Extended Bose–Hubbard model on the square lattice with diagonals at filling 1/2

Each site of the infinite square lattice with diagonals (both diagonals of every square are bonds) holds any number of bosons, n = b†b. A site has 4 side bonds and 4 diagonal bonds.
H = −Σ_side K_ij − 3 Σ_diagonal K_ij + ¼ Σ_side n_i n_j + ¾ Σ_diagonal n_i n_j + Σ u_i, with K_ij = b_i†b_j + h.c. and u = 6n(n − 1).
Bound e, the lowest energy per site at mean density ⟨n⟩ = 1/2.

Bounds and percentage ranges are rounded outwards (lower ends down, upper ends up). Gaps and other percentages come from the printed numbers.

Anderson's bound writes H as a sum of overlapping cluster Hamiltonians h, each at least its lowest level. A chemical potential handles the density: replacing u by v = u + 8.3n shifts e by 4.15. Each h conserves N = Σ n, so small N can be diagonalized (levels at or near the minimum are rounded down, to certified floors). For the tail of large N, h is bounded by a sum of one-site floors, since ±K_ij ≤ n_i + n_j, and n_i n_j ≥ 0.
A side bond has h = −K₁₂ + ¼n₁n₂ + (1/16)(v₁ + v₂). On |1, 1⟩, |2, 0⟩ (symmetrized) it is [1.2875, −2; −2, 1.7875]. For N = 0…3 the lowest levels are 0, −0.4813, −0.478, 0.015. For whole n the floor is 0.375n² − 0.85625n ≥ 0.3n − 0.8125 on each end, so h ≥ 0.3N − 1.625, which is at least −0.425 from N = 4 on.
A diagonal bond has 3 times the h of a side bond.
So e ≥ −4.15 + 2 × (−0.4813) + 2 × (−1.4439) ≥ −8.001.

For the star of bonds around a site, let h be 0.56u + 5n at the centre, plus the mean of 0.11u + 1.13n − 2K + 0.5n n_centre over its 4 side neighbours, plus the mean of 0.33u + 3.82n − 6K + 1.5n n_centre over its 4 diagonal neighbours. For N = 0…8 the lowest levels are 0, −0.854, −1.336, −1.596, −1.709, −1.7108, −1.619, −1.442, −1.184, and none is below −0.849 from there to N = 21. For whole n the floor is 3.36n² − 6.36n ≥ 0.7n − 3.7 on the centre, 0.165n² − 0.3825n ≥ 0.7n − 1.7625 on each of 4 tips and 0.495n² − 1.04n ≥ 0.7n − 1.5 on each of 4 tips, so h ≥ 0.7N − 16.75, which is at least −1.35 from N = 22 on. The stars add up to H with u replaced by u + 9.95n, so e ≥ −4.975 − 1.7108 ≥ −6.686.

Trial states bound e from above. The best Gutzwiller product of one-site states that was found has probabilities P(0), P(1), … ≈ 0.569, 0.366, 0.061, 0.004, <0.001, … with |⟨b⟩| = 0.70. From its unrounded amplitudes, on-site energy 0.882, neighbours' interaction 0.5 and hopping −7.744 give e ≤ −6.362. Products of clusters of 2 sites, holding 1/4 of the diagonal bonds, give −6.376. Those of 3 sites, holding 1/3 of the diagonal bonds, give −6.381. Those of 4 and 2 sites, holding 5/12 of the diagonal bonds, give −6.386.

In the table, a cluster's bonds first have equal weights within a class, each with its share of its ends. Then each u, n, K_ij and n_i n_j gets its own weight. The chemical potential is optimized for every entry. Sectors up to the listed N are certified one by one, on symmetric states, which hold the lowest level by Perron–Frobenius. A 4-clique is four mutually bonded sites, and also counts as two triangles on one bond. Gaps from the reweighted bounds to −6.386 are relative to T = 7.73, the size of the hopping energy in the cluster product.
clusters | sites | N ≤ | states in the largest sector | e ≥ (equal) | e ≥ (reweighted) | gap | seconds
bonds | 2, 2 | 24 | 13 | −8.001 | −8.001 | 21% | 0.1
triangles | 3 | 7 | 20 | −7.289 | −7.265 | 11% | 0.05
4-cliques | 4 | 8 | 29 | −7.209 | −7.209 | 11% | 0.03
two triangles on one bond | 4, 4, 4 | 8 | 95 | −7.182 | −7.113 | 9.4% | 0.3
stars | 9 | 21 | 35994 | −6.694 | −6.685 | 3.9% | 11

Once averaged over the lattice's symmetries, a state has the same ⟨n⟩, ⟨u⟩ and ⟨K⟩ throughout each class, and reweighting exploits that. The optimum of the equally weighted stars has these uncertified averages:
part | averages | its best share of the class's u or K
α: 1 site of degree 8 | ⟨n⟩ = 0.52, ⟨u⟩ = 0.79 | 0.56
β: 4 sites of degree 1 | ⟨n⟩ = 0.43, ⟨u⟩ = 0.50 | 0.11
γ: 4 sites of degree 1 | ⟨n⟩ = 0.50, ⟨u⟩ = 0.69 | 0.33
4 side bonds α–β | ⟨K⟩ = 0.91 | 1.00
4 diagonal bonds α–γ | ⟨K⟩ = 1.00 | 1.00
After reweighting, ⟨u⟩ = 0.72 on sites, ⟨K⟩ = 0.96 on side bonds and ⟨K⟩ = 0.98 on diagonal bonds. Leaving the weights of n or of u unoptimized gives −6.687 or −6.687. With all weights free, also making equivalent sites agree on every P(n) up to n = 4 adds nothing visible. At the reweighted optimum (−6.685) the 9-site cluster has N = 4 and 5 with weights 0.50 and 0.50, and P(n) ≈ 0.558, 0.386, 0.054, 0.002, <0.001, … on a site of degree 8, against 0.568, 0.368, 0.060, 0.004, <0.001, … in the cluster product. Thus −6.685 ≤ e ≤ −6.386, and the Gutzwiller bound is too high by 0.31% to 4.2% of T.

With the hopping scaled by s, using reweighted two triangles on one bond:
s | e ≥ | Gutzwiller e ≤ | its largest |⟨b⟩|
1/4 | −1.316 | −0.831 | 0.63
1/2 | −3.198 | −2.571 | 0.68
3/4 | −5.144 | −4.441 | 0.69
5/4 | −9.092 | −8.308 | 0.70
3/2 | −11.078 | −10.268 | 0.70
2 | −15.060 | −14.214 | 0.70
As e is concave in s, the true hopping energy at s = 1 is at least (−15.06 + 6.386)/1 = −8.674 and at most (−6.386 + 1.316)/0.75 = −6.76.